32 particles with the Riesz repulsion 1/r⁶ in a periodic 2D cell

32 identical classical particles lie in a periodic cell of area 32, which is a rhombus with cos γ = 1/4. They and their images interact by v(r) = 1/r⁶. Enclose e₀, the least value of the energy per particle e.

Bounds, including those on the frustration, are rounded outwards (lower ones down, upper ones up). Gaps come from the printed bounds.

The edges are 5.749, 5.749, and the wave exp(2πik·x) with indices (n₁ n₂) has k² = q/61.968, where q = 2n₁² + 2n₂² − n₁n₂. Take Ewald's split v = s + w with s = ∫ exp(−τr²) τ² dτ/Γ(3) over τ > π, and let a hat denote the Fourier transform. Then e = b + ½ Σ s(r) + ½ Σ m ŵ(k). The first sum is over a particle's partners and images, averaged over particles, and the second over k ≠ 0, with m = |Σ exp(2πik·x)|²/1024. The constant is b = [ŵ(0) − w(0)]/2 = 1.2919. Both sums are nonnegative, so e₀ ≥ 1.291.

A Bravais lattice fits if its reciprocal basis has integer indices with determinant ±32. The best found are:
basis | q | first three r (partners) | ½ Σ s | ½ Σ m ŵ | e, at most
(1 6) (5 −2) | 68, 68 | 1.048 (4), 1.136 (2), 1.76 (2) | 0.608 | 0.203 | 2.103
(5 4) (3 −4) | 62, 62 | 1 (4), 1.392 (2), 1.437 (2) | 0.7955 | 0.2401 | 2.328
(5 −1) (2 6) | 57, 68 | 0.959 (2), 1.048 (2), 1.35 (2) | 0.842 | 0.247 | 2.381
(5 3) (4 −4) | 53, 80 | 0.925 (2), 1.136 (2), 1.225 (2) | 0.946 | 0.261 | 2.499
None of 304 numerical descents beats the first.

Following Delsarte and Yudin, move a function g(x) = Σ g_k cos(2πk·x)/32 from the first sum to the second. Both stay nonnegative if g lies below s summed over images and g_k ≥ −ŵ(k), and the bound rises by [g₀ − g(0)]/2. Linear programs find g, and Taylor bounds on boxes prove the inequality. Gaps are relative to the 0.811 between b and the upper bound. Unused waves have g_k = 0, so their ½ Σ m ŵ is dropped, which is listed for the best trial on the same scale. The relaxed (dual) optimum can give an unused wave an impossible m ≤ −0.002, and the first with k² < 5.5 is named.
q up to | waves | lower bound | gap | dropped | violated | seconds
20 | 36 | 1.398 | 87% | 25% | m(3 −1) = −0.56 | 0.2
38 | 66 | 1.777 | 40% | 25% | m(3 −3) = −0.14 | 0.2
68 | 114 | 1.892 | 26% | 5.0% | m(6 4) = −0.071 | 0.4
138 | 230 | 2.071 | 3.9% | under 0.1% | m(7 7) = −0.37 | 0.8
207 | 336 | 2.081 | 2.7% | under 0.1% | m(11 2) = −0.067 | 0.9
305 | 498 | 2.081 | 2.7% | under 0.1% | m(13 3) = −0.094 | 1.4
So 2.081 ≤ e₀ ≤ 2.103.

Some waves of the best certificate, with m averaged over those related by symmetry (uncertified; 0 means zero within the solvers' tolerance):
indices | number | q | k | ŵ | ŵ + g_k | m, relaxed | m, trial
(1 0) | 4 | 2 | 0.180 | 6.44 | 10.6 | 0 | 0
(1 1) | 2 | 3 | 0.220 | 5.91 | 9.87 | 0 | 0
(1 −1) | 2 | 5 | 0.284 | 5.01 | 8.51 | 0 | 0
(4 −2) | 4 | 48 | 0.880 | 0.274 | 0.203 | 0 | 0
(4 4) | 2 | 48 | 0.880 | 0.274 | 0.188 | 0 | 0
(5 0) | 4 | 50 | 0.898 | 0.242 | 0.151 | 0 | 0
(5 3) | 4 | 53 | 0.925 | 0.201 | 0.0926 | 0 | 0
(5 −1) | 4 | 57 | 0.959 | 0.158 | 0.040 | 0 | 0
(4 −3) | 4 | 62 | 1.000 | 0.117 | 0 | 0.027 | 0
(5 4) | 4 | 62 | 1.000 | 0.117 | 0 | 0.021 | 0
(5 −2) | 4 | 68 | 1.048 | 0.0816 | 0 | 0.27 | 0.50
(6 1) | 4 | 68 | 1.048 | 0.0816 | 0 | 0.10 | 0.50
(6 2) | 4 | 68 | 1.048 | 0.0816 | 0 | 0.17 | 0
(6 0) | 4 | 72 | 1.078 | 0.0643 | 0 | 0.25 | 0
(6 3) | 4 | 72 | 1.078 | 0.0643 | 0 | 0.22 | 0
(5 5) | 2 | 75 | 1.100 | 0.0539 | 0 | 0.35 | 0
(4 −4) | 2 | 80 | 1.136 | 0.0401 | 0 | 0.22 | 0
(6 −1) | 4 | 80 | 1.136 | 0.0401 | 0 | 0.072 | 0
(6 4) | 4 | 80 | 1.136 | 0.0401 | 0 | 0.067 | 0.50
(5 −3) | 4 | 83 | 1.157 | 0.0337 | 0 | 0.033 | 0
(11 2) | 4 | 228 | 1.918 | 1.03×10⁻⁵ | 0.00072 | 0 | 0.50
Over all waves, and from unrounded values, the trial's ½ Σ (ŵ + g_k) m is 5% of the gap, with 3% from (11 2), and its pairs' s − g is the rest.

The infinite triangular crystal has e = 2.0706. This cell provably frustrates it, by between 0.010 and 0.033 per particle.